Density-matrix conditions for a six-site cluster with 11 bonds in the Hubbard model

The six sites have one orbital each, and the 11 bonds are 1–2–3–4–5–6, 1–4, 1–6, 2–5, 2–6, 3–5 and 3–6. The Hamiltonian is H = −t Σ hᵢⱼ + U Σ nᵢ↑nᵢ↓, where hᵢⱼ = Σσ (c†ᵢσ cⱼσ + h.c.) hops along a bond. Here t = −1 and U = 3, so energies are in units of |t|.

We bound E₀, the lowest energy of this finite lattice model with eight electrons and any spin, by minimizing ⟨H⟩ under conditions that every two-electron density matrix obeys. The dual solutions are verified in interval arithmetic.

Bounds are rounded outwards (lower ones down, upper ones up). Gaps, gains and their percentages come from the printed numbers.

The one-electron levels are −2.414, −1 (twice), 0.268, 0.414 and 3.732, so eight free electrons close a shell below a gap of 0.146. The best determinant found, which breaks spin symmetry with |n↑ − n↓| up to 0.74, gives E₀ ≤ −0.8793 and a numerical eigenvector of spin 0 over 225 determinants gives E₀ ≤ −1.1168, a correlation energy of 0.2375.

Averaged over spin rotations and the eight permutations of the sites that preserve H, the one- and two-electron density matrices have 85 distinct entries, which fix ⟨H⟩ and are tied by ⟨Σnᵢ⟩ = 8 and ⟨c†c(Σnᵢ − 8)⟩ = 0. Condition D asks for ⟨A†A⟩ ≥ 0 for every combination A of products cc, which gives blocks of 21 singlet and 15 triplet pairs. Alone, it lets all 28 electron pairs take the ground state of two electrons with the one-body terms divided by 7. That energy is at least −0.5848 for a singlet and −0.4878 for a triplet, so E₀ ≥ 28×(−0.5848) = −16.3744. This puts 6.93 electrons in one orbital.

Q does the same for c†c†, and G for c†c less a constant, with 36 charge and 36 spin operators. T1 and T2 ask for ⟨A†A + AA†⟩ ≥ 0 with A made of ccc or of c†cc, in which three-electron terms cancel; T2 has 216 spin-½ and 90 spin-3/2 operators. Symmetry splits the blocks further.

conditions | largest block | seconds | E₀ ≥ | gap/correlation energy
DQ | 8 | 0.05 | −1.522 | 171%
DG | 10 | 0.07 | −1.567 | 190%
DQG | 10 | 0.09 | −1.2070 | 38%
DQG + T1 | 18 | 0.1 | −1.1977 | 34%
DQG + T2 terms within a bond | 20 | 0.1 | −1.2061 | 38%
DQG + T2 terms on any two sites | 26 | 0.1 | −1.2060 | 38%
DQG + T1 + T2 | 56 | 0.5 | −1.1470 | 13%

The optima found violate the missing conditions by these lowest eigenvalues, for A with a unit vector of coefficients over distinct products of spin orbitals.

optimum | Q (singlet, triplet) | G (charge, spin) | T1 (spin ½, 3/2) | T2 (spin ½, 3/2)
D | −2.6, −2.6 | −3.5, −21 | −2.8, −2.8 | −21, −21
DQ | imposed | −0.097, −0.057 | −0.052, −0.020 | −0.12, −0.10
DG | −0.14, −0.026 | imposed | −0.12, −0.027 | −0.17, −0.063
DQG | imposed | imposed | −0.0065, ≥ 0 | −0.018, −0.011
DQG + T1 | imposed | imposed | imposed | −0.012, −0.0099

A most violated T2 operator at the DQG optimum has 1%, 58% and 41% of its weight on one, two and three sites. Of the 0.0600 that T1 and T2 gain together, T1 alone brings 16% and T2 within bonds 2%. Taking one block out of DQG lowers its unrounded bound by 0.304 for Q's singlets, 0.169 for G's spin block, 0.027 for G's charge block, 0.006 for D's singlets and 0.001 for Q's triplets, and by under 0.001 for D's triplets. Some of the uncertified optimal moments compare with the symmetry-averaged trial state's as follows.

moment | DQ | DQG | all five | trial state
⟨n₁⟩ | 1.211 | 1.190 | 1.188 | 1.182
⟨n₂⟩ | 1.394 | 1.405 | 1.406 | 1.409
⟨n₁↑n₁↓⟩ | 0.226 | 0.220 | 0.223 | 0.220
⟨n₂↑n₂↓⟩ | 0.414 | 0.445 | 0.451 | 0.457
⟨h₁₂⟩ | −0.820 | −0.757 | −0.773 | −0.836
⟨h₁₄⟩ | −0.182 | −0.256 | −0.220 | −0.088
⟨h₂₃⟩ | −0.529 | −0.584 | −0.580 | −0.552
⟨h₂₆⟩ | −1.133 | −1.121 | −1.129 | −1.139
⟨S₁·S₂⟩ | −0.175 | −0.124 | −0.125 | −0.161
⟨S₁·S₄⟩ | −0.131 | −0.165 | −0.187 | −0.326
⟨S₂·S₃⟩ | −0.056 | −0.052 | −0.049 | −0.052
⟨S₂·S₆⟩ | −0.217 | −0.159 | −0.158 | −0.151
natural occupation 3 | 1.961 | 1.966 | 1.971 | 1.979
natural occupation 4 | 1.379 | 1.276 | 1.297 | 1.381
natural occupation 5 | 0.699 | 0.767 | 0.739 | 0.637
natural occupation 6 | 0.039 | 0.046 | 0.043 | 0.044

As U varies, the first three rungs give these lower bounds.

U | best determinant | trial spin | E₀ ≤ | DQ | DG | DQG | last gap/correlation energy
−4 | −20.288 | 0 | −20.887 | −34.184 | −21.071 | −20.976 | 15%
1 | −5.723 | 0 | −5.779 | −5.870 | −5.833 | −5.791 | 21%
2 | −3.283 | 0 | −3.412 | −3.655 | −3.627 | −3.456 | 34%
4 | 1.497 | 0 | 1.128 | 0.570 | 0.382 | 0.988 | 38%
8 | 10.754 | 0 | 9.786 | 8.761 | 7.354 | 9.466 | 33%
16 | 27.931 | 1 | 26.351 | 24.897 | 19.423 | 25.840 | 32%